Stability against breakup of charges (+3, +3, −2, −2) of masses (3, 3, 2, 1) in a plane

Four point charges move in a continuous plane, with H = Σ pᵢ²/2mᵢ + Σᵢ<ⱼ qᵢqⱼ/rᵢⱼ and ħ = 1. Particles 1 to 4 have charges +3, +3, −2, −2 and masses 3, 3, 2, 1. E is the bottom of the spectrum, at zero total momentum, with identical particles symmetric in space. Labels such as 13 name groups of particles. Is there a bound state, and by how much?

All bounds are rounded outwards (lower ones down, upper ones up), with T and the required −V rounded up. Percentages come from the printed numbers and, except the first trial function's, are rounded down.

By the HVZ theorem the continuum starts at the lowest breakup into two fragments. A trial energy proves binding only against lower bounds on those. A fragment with no attraction counts as 0, and a pair with attraction −g/r and ν = 1/mᵢ + 1/mⱼ has −2g²/ν. Triples are bounded below by a verified local energy (Barta) or by their pairs. Upper bounds come from Gaussians or from their own breakups. Rounded outwards:
13, 23: g = 6, ν = 5/6, energy −86.4
14, 24: g = 6, ν = 4/3, energy −54
123: [−86.533, −86.400], not shown to be below its pair 13
124: [−54.096, −54.000], not shown to be below its pair 14
134, 234: [−98.884, −98.434], at least 13% below its pair 13

The breakups, up to symmetry, are:
fragments | their charges | energy
13 + 24 | +1, +1 | −140.4
134 + 2 | −1, +3 | [−98.884, −98.434]
123 + 4 | +4, −2 | [−86.533, −86.400]
124 + 3 | +4, −2 | [−54.096, −54.000]
12 + 34 | +6, −4 | 0
The lowest is 13 + 24.

A first trial function is exp(−Σ aᵢⱼrᵢⱼ²), with a₁₃ = a₂₃ = 27, a₁₄ = a₂₄ = 14 and the rest zero. Its kinetic energy is Σaν ≈ (2 × 27 × 5/6 + 2 × 14 × 4/3) ≈ 82.3. Each ⟨1/r⟩ is √(2π/Ω), where Ω is the pair's resistance in a network of conductances aᵢⱼ: Ω₁₂ = 0.04878, Ω₁₃ = Ω₂₃ = 0.03071, Ω₁₄ = Ω₂₄ = 0.04791, Ω₃₄ = 0.05423. The potential energy is 9 × 11.35 − 12 × 14.30 − 12 × 11.45 + 4 × 10.76 ≈ −163.8. The total, about −81.5, is 42% short of −140.400.

Sums of such Gaussians, symmetrized and with every aᵢⱼ locally optimized as a random search adds terms, under a growing cap on their widths, give in ball arithmetic the upper bounds U. Margins are relative, and rounded down.
Gaussians | U | margin below −140.400 | seconds
1 | −109.2 | −22.3% | 0.1
3 | −132.0 | −5.99% | 0.3
8 | −138.8 | −1.14% | 0.9
20 | −146.046 | 4.02% | 1.9
60 | −146.831 | 4.58% | 4.6
200 | −146.895 | 4.62% | 17

U first passes −140.400 with 20 Gaussians. The system is bound, by at least 6.49. A separate splitting of H into triples gives E ≥ −170.37, so the binding energy is at most 30.0.

In the last trial state (⟨1/r⟩ is rounded so as to raise the energy, and ⟨r⟩ is uncertified):
pairs | qᵢqⱼ | ⟨1/r⟩ | ⟨r⟩ | ⟨r⟩ of the pair alone
12 | +9 | 8.0644 | 0.177 | –
13, 23 | −6 | 19.569 | 0.119 | 0.0694
14, 24 | −6 | 14.174 | 0.143 | 0.111
34 | +4 | 9.6412 | 0.173 | –
Its potential energy is thus V ≤ −293.77, and its kinetic energy is found to be T ≤ 77.843/m₁ + 77.843/m₂ + 102.11/m₃ + 43.950/m₄. For other masses the same state, best dilated, gives E ≤ −V²/(4T). That proves binding if it's below each breakup whose fragments don't have opposite charges, since a 1/r tail binds any that do. For example:
change | T | E ≤ | those breakups ≥ | verdict
m₁ × 0.8 | 153.39 | −140.65 | −137.23 (14 + 23) | bound
m₁ × 1.25 | 141.72 | −152.23 | −147.92 (13 + 24) | bound
m₃ × 0.8 | 159.67 | −135.12 | −129.14 (13 + 24) | bound
m₃ × 1.25 | 136.69 | −157.84 | −152.19 (13 + 24) | bound
m₄ × 0.8 | 157.89 | −136.64 | −131.88 (13 + 24) | bound
m₄ × 1.25 | 138.12 | −156.20 | −149.93 (13 + 24) | bound
m₁ and m₂ × 0.8 | 159.88 | −134.94 | −129.37 (13 + 24) | bound
m₁ and m₂ × 1.25 | 136.53 | −158.02 | −150.76 (13 + 24) | bound
At the original masses it's enough that −V ≥ 287.24 > √(4 × 146.91 × 140.400). The repulsions add up to at most 111.2 and can only raise thresholds, so they could all be 5.8% stronger.